Lower bounds from smaller clusters, for ⁹Be p̄ π⁻ μ⁻

Four point charges move in continuous three-dimensional space, with H = Σ pᵢ²/2mᵢ + Σᵢ<ⱼ qᵢqⱼ/rᵢⱼ and ħ = 1. Particles 1 to 4 are ⁹Be, p̄, π⁻, μ⁻, with charges +4, −1, −1, −1 and masses 79.43, 8.88, 1.321, 1 in muon masses, so that energies are in muonic hartree. Only Coulomb forces act, and nothing decays. E is the bottom of the spectrum, at zero total momentum. Labels such as 12 name groups of particles. Bound E by splitting H.

Bounds are rounded outwards (lower ones down, upper ones up). Gaps, and percentages of them, come from the printed numbers.

If H is split into pieces, E is at least the sum of their ground energies. An attraction −g/r with kinetic energy νk²/2, where the momentum k is conjugate to the separation, has the ground energy −g²/(2ν). An isolated pair has ν = 1/mᵢ + 1/mⱼ:
attracting pairs | g | ν | energy alone
12 | 4 | 1/79.43 + 1/8.88 | −63.90
13 | 4 | 1/79.43 + 1/1.321 | −10.40
14 | 4 | 1/79.43 + 1 | −7.901

Drop the repulsions (23, 24, 34) and divide each particle's kinetic energy equally among its attractions. Rounded down, the pairs get ν₁₂ = 0.1168; ν₁₃ = 0.7611; ν₁₄ = 1.004, so E ≥ −½[16/0.1168 + 16/0.7611 + 16/1.004] ≥ −86.98. Better, particle 1 gives all to 12. Then ν₁₂ = 0.1252; ν₁₃ = 0.7570; ν₁₄ = 1, and E ≥ −½[16/0.1252 + 16/0.7570 + 16/1] ≥ −82.47. Letting each k mix in the other particles' momenta was found to gain under 2%.

A triple can also keep part of a repulsion. Each takes a positive part of the kinetic form, which fixes its three ν (rounded here, with their shares of the isolated values; the rest of each is spent in triples that lack that pair). Its energy is at least inf (hφ)/φ for its Hamiltonian h and any φ > 0 (Barta). Here log φ is a polynomial of 255 terms in compactified distances, and Bernstein expansions verify the infimum. With optimized shares:
123: potential −2.56/r₁₂ − 2.04/r₁₃ + 1/r₂₃, with ν₁₂ = 0.08016 (64%), ν₁₃ = 0.29642 (39%), ν₂₃ = 0.35472 (41%). Its pair 12 alone would have −40.88, and the triple is above −42.881.
124: potential −1.44/r₁₂ − 1.24/r₁₄ + 1/r₂₄, with ν₁₂ = 0.04504 (36%), ν₁₄ = 0.12201 (12%), ν₂₄ = 0.14604 (13%). Its pair 12 alone would have −23.02, and the triple is above −23.344.
134: potential −1.96/r₁₃ − 2.76/r₁₄ + 1/r₃₄, with ν₁₃ = 0.4731 (61%), ν₁₄ = 0.8899 (88%), ν₃₄ = 1.3059 (74%). Its pair 14 alone would have −4.280, and the triple is above −6.365.
So E ≥ −42.881 − 23.344 − 6.365 ≥ −72.59.

From above, 200 correlated Gaussians give E ≤ −72.39, in ball arithmetic. Relative to that energy:
pieces | E ≥ | gap | seconds
pairs, equal shares | −86.98 | 20% | –
pairs, tuned shares | −82.47 | 14% | –
triples | −72.59 | 0.28% | 52
Thus −72.59 ≤ E ≤ −72.39, from the row for triples. Triples close 98% of the gap that pairs leave.

The rest is uncertified. The triples' own trial energies add up to −72.41, so up to about 90% of their gap comes from bounding them, and the rest from the splitting. With the repulsions dropped, the best triples would give about −82.2. In the Gaussian state the repulsion is 3.63 (23), 2.52 (24) and 1.76 (34), or 78% of the pairs' gap of 10.08. Each triple's mean in that state exceeds its bound. The last column is the loss, relative to |E|, of the best splitting without that triple and its copies.
triple | mean | excess, over all copies | loss without it
123 | −42.781 | 0.100 | 5.9%
124 | −23.266 | 0.078 | 4.2%
134 | −6.344 | 0.021 | 2.6%

The relaxations' optimal ⟨1/r⟩, beside the Gaussian state's:
pairs | coupling | triples' optimum | Gaussians
12 | −4 | 32 | 31.9
13 | −4 | 3.7 | 3.73
14 | −4 | 2.6 | 2.55
23 | +1 | 3.6 | 3.63
24 | +1 | 2.5 | 2.52
34 | +1 | 1.8 | 1.76